The order of levels in a quartic potential with a 1/r⁴ core in three dimensions

(a) A particle in three dimensions has H = −∇² + V with V = r⁴/2 + 1/(2r⁴) (ħ²/2m = 1). Let E(n, ℓ) be the level with n radial nodes and angular momentum ℓ ≥ 0. Place E(1, 1) among the nodeless levels E(0, ℓ).
(b) As in (a), with V = 2r⁴ + 1/(2r⁴).

Bounds are rounded outwards (lower ones down, upper ones up). Percentages come from the rounded numbers as printed.

(a) Sector ℓ = 1. Writing ψ = rYf(r), with Y a spherical harmonic, makes f a radial function in 5 dimensions, with ∇²f = f″ + 4f′/r and weight r⁴. The isotonic potential V₀ = 4r² + 4/r² has levels eₙ = 2(4n + 7). Since
  r⁴(V − V₀ + 9) = r⁸/2 − 4r⁶ + 9r⁴ − 4r² + 1/2 = (1/2)(r⁴ − 4r² + 1)² ≥ 0
min–max gives E(1, 1) ≥ 22 − 9 = 13.

Take φ = r e^(−r²) and the orthogonal χ = (r² − 7/4)φ. Matrix elements are taken as (g, Hh) = ∫(g′h′ + Vgh). Averaging over the normalized φ², ⟨rⁿ⁺²⟩/⟨rⁿ⟩ = (n + 7)/4, so ⟨1/r⁴⟩ = 16/15, ⟨1/r²⟩ = 4/5, ⟨r²⟩ = 7/4, ⟨r⁴⟩ = 63/16, ⟨r⁶⟩ = 693/64 and ⟨r⁸⟩ = 9009/256. Then
  (φ, Hφ) = ⟨r⁴/2 + 4r² − 4 + 1/r² + 1/(2r⁴)⟩ = 63/32 + 7 − 4 + 4/5 + 8/15 = 605/96
  (φ, Hχ) = ⟨r⁶/2 + 25r⁴/8 − 15r² + 10 − 5/(4r²) − 7/(8r⁴)⟩ = 693/128 + 1575/128 − 105/4 + 10 − 1 − 14/15 = −223/480
  (χ, Hχ) = ⟨r⁸/2 + 9r⁶/4 − 783r⁴/32 + 197r²/4 − 89/4 + 21/(16r²) + 49/(32r⁴)⟩ = 9009/512 + 6237/256 − 49329/512 + 1379/16 − 89/4 + 21/20 + 49/30 = 46979/3840
  ‖χ‖² = ⟨r⁴ − 7r²/2 + 49/16⟩ = 63/16 − 49/8 + 49/16 = 7/8
The Ritz values solve (E − 605/96)(E − 46979/3360) = 49729/201600, so E(0, 1) ≤ 11359/1120 − √((6451/1680)² + 49729/201600) < 6.28 and E(1, 1) ≤ 11359/1120 + √((6451/1680)² + 49729/201600) < 14.02.

Sector ℓ = 3, where ψ = r³f(r) times a harmonic and the weight is r⁸. Take f = φ = r e^(−r²), so that f′/φ = 1/r − 2r. Averaging over the normalized φ², ⟨rⁿ⁺²⟩/⟨rⁿ⟩ = (n + 11)/4, so ⟨1/r⁴⟩ = 16/63, ⟨1/r²⟩ = 4/9, ⟨r²⟩ = 11/4 and ⟨r⁴⟩ = 143/16. Then
  kinetic = ⟨4r² − 4 + 1/r²⟩ = 11 − 4 + 4/9 = 67/9
  potential = ⟨r⁴/2 + 1/(2r⁴)⟩ = 143/32 + 8/63 = 9265/2016
and E(0, 3) ≤ 67/9 + 9265/2016 = 2697/224 < 12.05.

Sector ℓ = 4, where ψ = r⁴f(r) times a harmonic and the weight is r¹⁰. Here H ≥ inf U with U = V + div W − W² and div W = W′ + 10W/r. For W = 5r/3,
  div W = 55/3 and W² = 25r²/9
  U = r⁴/2 − 25r²/9 + 55/3 + 1/(2r⁴)
  r⁴(U − 72/5) = r⁸/2 − 25r⁶/9 + 59r⁴/15 + 1/2 = (1/2)r⁴(r² − 25/9)² + 61r⁴/810 + 1/2 ≥ 0
so E(0, 4) ≥ 72/5 = 14.4.

So E(0, 3) < E(1, 1) < E(0, 4), with 13.00 ≤ E(1, 1) ≤ 14.02, a width of 13% of its numerical height above E(0, 1). Numerically (uncertified), E(1, 1) ≈ 13.942, E(0, 1) ≈ 6.256, E(0, 3) ≈ 11.995 and E(0, 4) ≈ 15.417.

(b) Sector ℓ = 1. Writing ψ = rYf(r), with Y a spherical harmonic, makes f a radial function in 5 dimensions, with ∇²f = f″ + 4f′/r and weight r⁴. The isotonic potential V₀ = 256r²/25 + 126/(25r²) has levels eₙ = (16/5)(4n + 37/5). Since
  r⁴(V − V₀ + 121/8) = 2r⁸ − 256r⁶/25 + 121r⁴/8 − 126r²/25 + 1/2 = 2(r⁴ − 64r²/25 + 1/2)² + 89r⁴/5000 + 2r²/25 ≥ 0
min–max gives E(1, 1) ≥ 912/25 − 121/8 = 4271/200.

Take φ = r^(3/2) e^(−7r²/4) and the orthogonal χ = (r² − 8/7)φ. Averaging over the normalized φ², ⟨rⁿ⁺²⟩/⟨rⁿ⟩ = (n + 8)/7, so ⟨1/r⁴⟩ = 49/24, ⟨1/r²⟩ = 7/6, ⟨r²⟩ = 8/7, ⟨r⁴⟩ = 80/49, ⟨r⁶⟩ = 960/343 and ⟨r⁸⟩ = 1920/343. Then
  (φ, Hφ) = ⟨2r⁴ + 49r²/4 − 21/2 + 9/(4r²) + 1/(2r⁴)⟩ = 160/49 + 14 − 21/2 + 21/8 + 49/48 = 24487/2352
  (φ, Hχ) = ⟨2r⁶ + 279r⁴/28 − 63r²/2 + 69/4 − 29/(14r²) − 4/(7r⁴)⟩ = 1920/343 + 5580/343 − 36 + 69/4 − 29/12 − 7/6 = −481/1029
  (χ, Hχ) = ⟨2r⁸ + 215r⁶/28 − 4889r⁴/98 + 273r²/4 − 353/14 + 88/(49r²) + 32/(49r⁴)⟩ = 3840/343 + 51600/2401 − 195560/2401 + 78 − 353/14 + 44/21 + 4/3 = 35781/4802
  ‖χ‖² = ⟨r⁴ − 16r²/7 + 64/49⟩ = 80/49 − 128/49 + 64/49 = 16/49
The Ritz values solve (E − 24487/2352)(E − 35781/1568) = 231361/345744, so E(0, 1) ≤ 22331/1344 − √((58369/9408)² + 231361/345744) < 10.36 and E(1, 1) ≤ 22331/1344 + √((58369/9408)² + 231361/345744) < 22.88.

Sector ℓ = 3, where ψ = r³f(r) times a harmonic and the weight is r⁸. Take f = φ = √r·e^(−3r²/2), so that f′/φ = 1/(2r) − 3r. Averaging over the normalized φ², ⟨rⁿ⁺²⟩/⟨rⁿ⟩ = (n + 10)/6, so ⟨1/r⁴⟩ = 3/4, ⟨1/r²⟩ = 3/4, ⟨r²⟩ = 5/3 and ⟨r⁴⟩ = 10/3. Then
  kinetic = ⟨9r² − 3 + 1/(4r²)⟩ = 15 − 3 + 3/16 = 195/16
  potential = ⟨2r⁴ + 1/(2r⁴)⟩ = 20/3 + 3/8 = 169/24
and E(0, 3) ≤ 195/16 + 169/24 = 923/48 < 19.23.

Sector ℓ = 4, where ψ = r⁴f(r) times a harmonic and the weight is r¹⁰. Here H ≥ inf U with U = V + div W − W² and div W = W′ + 10W/r. For W = 8r/3,
  div W = 88/3 and W² = 64r²/9
  U = 2r⁴ − 64r²/9 + 88/3 + 1/(2r⁴)
  r⁴(U − 23) = 2r⁸ − 64r⁶/9 + 19r⁴/3 + 1/2 = 2r⁴(r² − 16/9)² + r⁴/81 + 1/2 ≥ 0
so E(0, 4) ≥ 23.

So E(0, 3) < E(1, 1) < E(0, 4), with 21.35 ≤ E(1, 1) ≤ 22.88, a width of 12% of its numerical height above E(0, 1). Numerically (uncertified), E(1, 1) ≈ 22.793, E(0, 1) ≈ 10.319, E(0, 3) ≈ 19.174 and E(0, 4) ≈ 24.561.